Gap of a frustration-free condensate with 3 modes

N bosons with annihilators a, b, c have the Hamiltonian H/N, where H = B₁†B₁ + B₂†B₂ + B₃†B₃ + B₄†B₄ and
B₁ = a² − 2ac
B₂ = ab − 2c²
B₃ = ac − 2c²
B₄ = b² − c²
Bound the least nonzero level Δ as N → ∞.

All bounds are rounded outwards (lower ones down, upper ones up). The percentage width comes from the printed bounds.

H is a sum of positive terms hᵢⱼ, one for each pair of particles. On monomials in the creation operators it acts by differentiation, and is an integer matrix. Two particles: H = [[2,0,−2,0,0], [0,1,0,0,−4], [−4,0,5,0,−4], [0,0,0,2,−2], [0,−2,−2,−2,18]] on a²,ab,ac,b²,c²; and H = 0 on any other pair. So a pair term has norm at most 19.251.

Upper bounds. A condensate φ on which every B vanishes has zero energy. Move one boson to an eigenvector of the weighted sum of ∇B∇Bᵀ/|φ|². That state is an eigenstate of H/N up to an error of order 1/√N, so each nonzero eigenvalue x is at least Δ. For example, by amplitudes a:b:c,
2:1:1 has [[3,1,−7], [1,4,−6], [−7,−6,20]]/3, x(3x² − 27x + 22) = 0, so Δ ≤ (27 − √465)/6 ≤ 0.9061.

Lower bounds. H² sums products of pair terms that coincide (≥ 0), share one particle (T) or are disjoint (R ≥ 0). If T + tR ≥ κH for n particles and some fixed t, averaging over the n-subsets of N particles gives T + tR(n − 3)/(N − 3) ≥ κH(N − 2)/(n − 2). For large N the left side is at most H², so Δ ≥ κ/(n − 2). For n = 3, κ is the least generalized eigenvalue away from the zero mode. On the class of connected states on which H acts:
a³,a²b,a²c,ab²,abc,ac²,b³,b²c,bc²,c³: H = [[6,0,−4,0,0,0,0,0,0,0], [0,4,0,0,−2,−4,0,0,0,0], [−12,0,12,0,0,−8,0,0,0,0], [0,0,0,4,0,−2,0,0,−4,0], [0,−4,0,0,6,0,0,0,−4,−12], [0,−4,−8,−2,0,28,0,0,0,−12], [0,0,0,0,0,0,6,0,−2,0], [0,0,0,0,0,0,0,2,0,−6], [0,0,0,−4,−2,0,−6,0,18,0], [0,0,0,0,−2,−4,0,−2,0,54]], T = [[48,0,−44,0,0,24,0,0,0,0], [0,10,16,0,−6,−52,0,0,0,72], [−132,16,162,8,0,−200,0,0,0,72], [0,0,8,10,0,−24,0,0,−12,24], [0,−12,0,0,26,48,0,16,−4,−492], [72,−52,−200,−24,24,490,0,16,8,−708], [0,0,0,0,0,0,24,0,−8,0], [0,0,0,0,8,16,0,8,0,−216], [0,0,0,−12,−2,8,−24,0,16,24], [0,24,24,8,−82,−236,0,−72,8,1968]], (κ − 4)(68κ⁸ − 4276κ⁷ + 75253κ⁶ − 391198κ⁵ + 140064κ⁴ + 1809818κ³ − 1532153κ² − 682376κ + 16176) = 0, κ = −1.961
That proves nothing.

Lower bounds on Δ as n grows. Knabe's version uses only the n-particle gap ε and the pair term's norm, and the other columns are κ/(n − 2):
n | largest matrix | gap ε of H ≥ | Knabe (ε − 19.251)/(n − 2) | t = 0 | t = 1 | t = 100 | seconds
3 | 10 | 1.378 | none | fails (≈ −2.0) | fails (≈ −2.0) | fails (≈ −2.0) | 0.01
4 | 15 | 2.346 | none | fails (≈ −1.0) | fails (≈ −0.69) | 0.698 | 0.02
5 | 21 | 3.281 | none | fails (≈ −0.66) | fails (≈ −0.21) | 0.853 | 0.02
7 | 36 | 5.119 | none | fails (≈ −0.26) | 0.241 | 0.881 | 0.02
10 | 66 | 7.853 | none | 0.0572 | 0.502 | 0.892 | 0.04
15 | 136 | 12.39 | none | 0.319 | 0.663 | 0.8978 | 0.09
25 | 351 | 21.46 | 0.0960 | 0.536 | 0.771 | 0.9015 | 0.8

So 0.9015 ≤ Δ ≤ 0.9061, a width of 0.51% of the upper bound. A worst state (uncertified) at n = 25, t = 100 has mean composition 65:19:16%, against 67:17:17% (100% in all before rounding) for the best condensate above.